Extended Bose–Hubbard model on the chain at fixed chemical potential: moment bootstrap

Each site of the infinite chain holds any number of bosons, n = b†b. A site has 2 neighbours.
H = −Σ_⟨ij⟩ (b_i†b_j + h.c.) + (3/2) Σ_⟨ij⟩ n_i n_j + 2 Σ n_i(n_i − 1) − (3/2) Σ n_i.
Bound e, the lowest energy per site over all particle numbers.

Bounds and proved ranges are rounded outwards (lower ends down, upper ends up). Gaps come from the rounded bounds.

For a first lower bound, dropping (b_i − b_j)†(b_i − b_j) ≥ 0 and n_i n_j ≥ 0 from every bond leaves 2n(n − 1) − (7/2)n on each site. For n = 0, 1, 2, … this convex function starts 0, −7/2, −3, 3/2, so e ≥ −7/2.

Trial states give the upper bounds −1.160 from a mean-field product with ⟨n⟩ = 0.64 and |⟨b⟩| = 0.74; −1.359 from a product of clusters of 4 sites; −1.415, −1.446, −1.451 and −1.451 from matrix-product states of bond dimension 2, 4, 8 and 12.

The bootstrap works with the moments of a large periodic lattice's ground state, which stays a ground state when averaged over the space group, complex conjugation and the global phase. Let 1 be a neighbour of site 0, and average over the choices. Then
e = −(3/2)⟨n⟩ + 2⟨b†²b²⟩ − 2⟨b₀†b₁⟩ + (3/2)⟨n₀n₁⟩.
Minimizing this under constraints that the ground state obeys gives a lower bound. For any operators O, the matrix ⟨O†O′⟩ is positive (positivity), and ⟨[H, O]⟩ = 0 (stationarity). As no O can lower the energy, the matrix G(O, O′) = ½⟨O†[H, O′] + O′†[H, O]⟩ is positive too (stability). For example,
G(b, b) = (3/2)⟨n⟩ − 4⟨b†²b²⟩ + 2⟨b₀†b₁⟩ − 3⟨n₀n₁⟩
G(b†, b†) = −3/2 + (19/2)⟨n⟩ + 4⟨b†²b²⟩ − 2⟨b₀†b₁⟩ + 3⟨n₀n₁⟩
G(n, n) = 2⟨b₀†b₁⟩
G(b², b²) = −⟨b†²b²⟩ − 8⟨b†³b³⟩ + 4⟨b₀†²b₀b₁⟩ − 6⟨b₀†²b₁†b₀²b₁⟩
G(b†b², b†b²) = −(5/2)⟨b†²b²⟩ − (21/2)⟨b†³b³⟩ − 4⟨b†⁴b⁴⟩ + 4⟨b₀†²b₀b₁⟩ − 3⟨b₀†²b₁†b₀²b₁⟩ + 2⟨b₀†³b₀²b₁⟩ − 3⟨b₀†³b₁†b₀³b₁⟩
G(b†², b†²) = 2 + 64⟨n⟩ + 49⟨b†²b²⟩ + 8⟨b†³b³⟩ − 8⟨b₀†b₁⟩ + 24⟨n₀n₁⟩ − 4⟨b₀†²b₀b₁⟩ + 6⟨b₀†²b₁†b₀²b₁⟩
G(b, b†b²) = −(5/2)⟨b†²b²⟩ − 4⟨b†³b³⟩ + 2⟨b₀†²b₀b₁⟩ − 3⟨b₀†²b₁†b₀²b₁⟩

The first rung is positivity for the operators 1, b₀², b₀³, and b, b† and n on site 0 and its 2 neighbours. Later rungs add stationarity and stability, which grow with the moments in use, and these groups of operators with their adjoints (not counting any that the first rung has):
hops (16 operators): b_i†b_j, n_j on bonds with an end within two steps
far (24 operators): b within seven steps
two-step (6 operators): b_i†b_k for two-step paths that contain site 0
cubics (70 operators): b_i, n_i b_i, n_i b_j, b_i†b_j² on the hops' bonds
pairs (25 operators): b_i², b_i b_j there
quartics (37 operators): b_i†²b_i², b_i†²b_i b_j, n_i n_j there
integers: ⟨O†(n₀ − m)(n₀ − m − 1)O′⟩ is positive, for m = 0…3 and O of degree 2 or less
Each dual certificate is checked in interval arithmetic. Its residual is controlled by a priori bounds ⟨b†ᵏbᵏ⟩ ≤ 1.9, 1.7, 1.3, 1.2, … for k = 1, 2, …, which follow from G(bᵏ, bᵏ) ≥ 0.

Each row keeps the earlier constraints. Where there was a choice, the first column shows the gap that each candidate would leave, and the best was taken. Gaps to −1.451 are relative to the size of the best trial state's hopping energy, which is 1.20.
gap if added | added | moments | largest matrix | e ≥ | gap | seconds (other candidates excluded)
– | first rung | 7 | 4 | −2.084 | 53% | 0.02
– | stationarity and stability | 13 | 4 | −2.084 | 53% | 0.03
hops 12%, far 53%, two-step 34%, cubics 18%, pairs 53%, quartics 53%, integers 53% | hops | 83 | 20 | −1.592 | 12% | 0.06
far 11%, two-step 10%, cubics 7.3%, pairs 8.8%, quartics 6.9%, integers 12% | quartics | 228 | 57 | −1.534 | 6.9% | 0.2
far 6.9%, two-step 6.4%, cubics 4.7%, pairs 6.1%, integers 5.0% | cubics | 843 | 57 | −1.507 | 4.7% | 2
far 4.6%, two-step 4.3%, pairs 4.3%, integers 4.0% | integers | 885 | 57 | −1.499 | 4.0% | 2
far 4.0%, two-step 3.6%, pairs 3.9% | two-step | 966 | 63 | −1.494 | 3.6% | 2
far 3.6%, pairs 3.5% | pairs | 1058 | 63 | −1.493 | 3.5% | 3
– | far | 1223 | 63 | −1.493 | 3.5% | 5
The last rung has 93 stationarity equations. Its gap is 7.9% without hops, 7.3% without stability, 4.8% without quartics, 4.1% without cubics, 4.0% without integers, 3.9% without two-step, 3.6% without stationarity, 3.6% without pairs and still 3.5% without far.

Some optimal moments of the first and last rungs follow. They are uncertified, and quantities at an optimum use their unrounded values. Extremizing a moment on the last rung, with the energy held below the best trial state's, proves a range for it. A dash marks a first-rung moment that isn't in e, or a range that wasn't calculated.
moment | first rung | last rung | proved range
⟨n⟩ | 0.83 | 0.70 | 0.59 to 0.80
⟨b†²b²⟩ | 0.00 | 0.15 | 0.08 to 0.24
⟨b₀†b₁⟩ | 0.83 | 0.62 | 0.51 to 0.71
⟨n₀n₁⟩ | 0.556 | 0.323 | –
⟨b†³b³⟩ | – | 0.006 | –
At the last optimum, G(b, b†b²)² ≤ G(b, b) G(b†b², b†b²) reads 0.0639² ≤ 0.708 × 0.320. The density is strictly between 0 and 1, which excludes a Mott insulator of integer filling. In all, −1.493 ≤ e ≤ −1.451. Fitted to the last rung's moments, the operator A ≈ b₀ − 0.15n₀b₀ − 0.67 Σ_j b_j + 0.33n₀ Σ_j b_j + 0.09 Σ_j n_j b_j has ⟨A†A⟩ = 0.019 before rounding, against 0.70 for its first term alone, so its square is a nearly tight constraint.

With stationarity, stability, hops, quartics and cubics added, at other chemical potentials:
coefficient of Σ n | e ≥ | trial state's e | ⟨n⟩
1/2 | −0.412 | −0.380 | 0.30 to 0.50
−1/2 | −0.882 | −0.840 | 0.43 to 0.66
−5/2 | −2.279 | −2.216 | 0.72 to 0.97
−7/2 | −3.196 | −3.132 | 0.87 to 1.11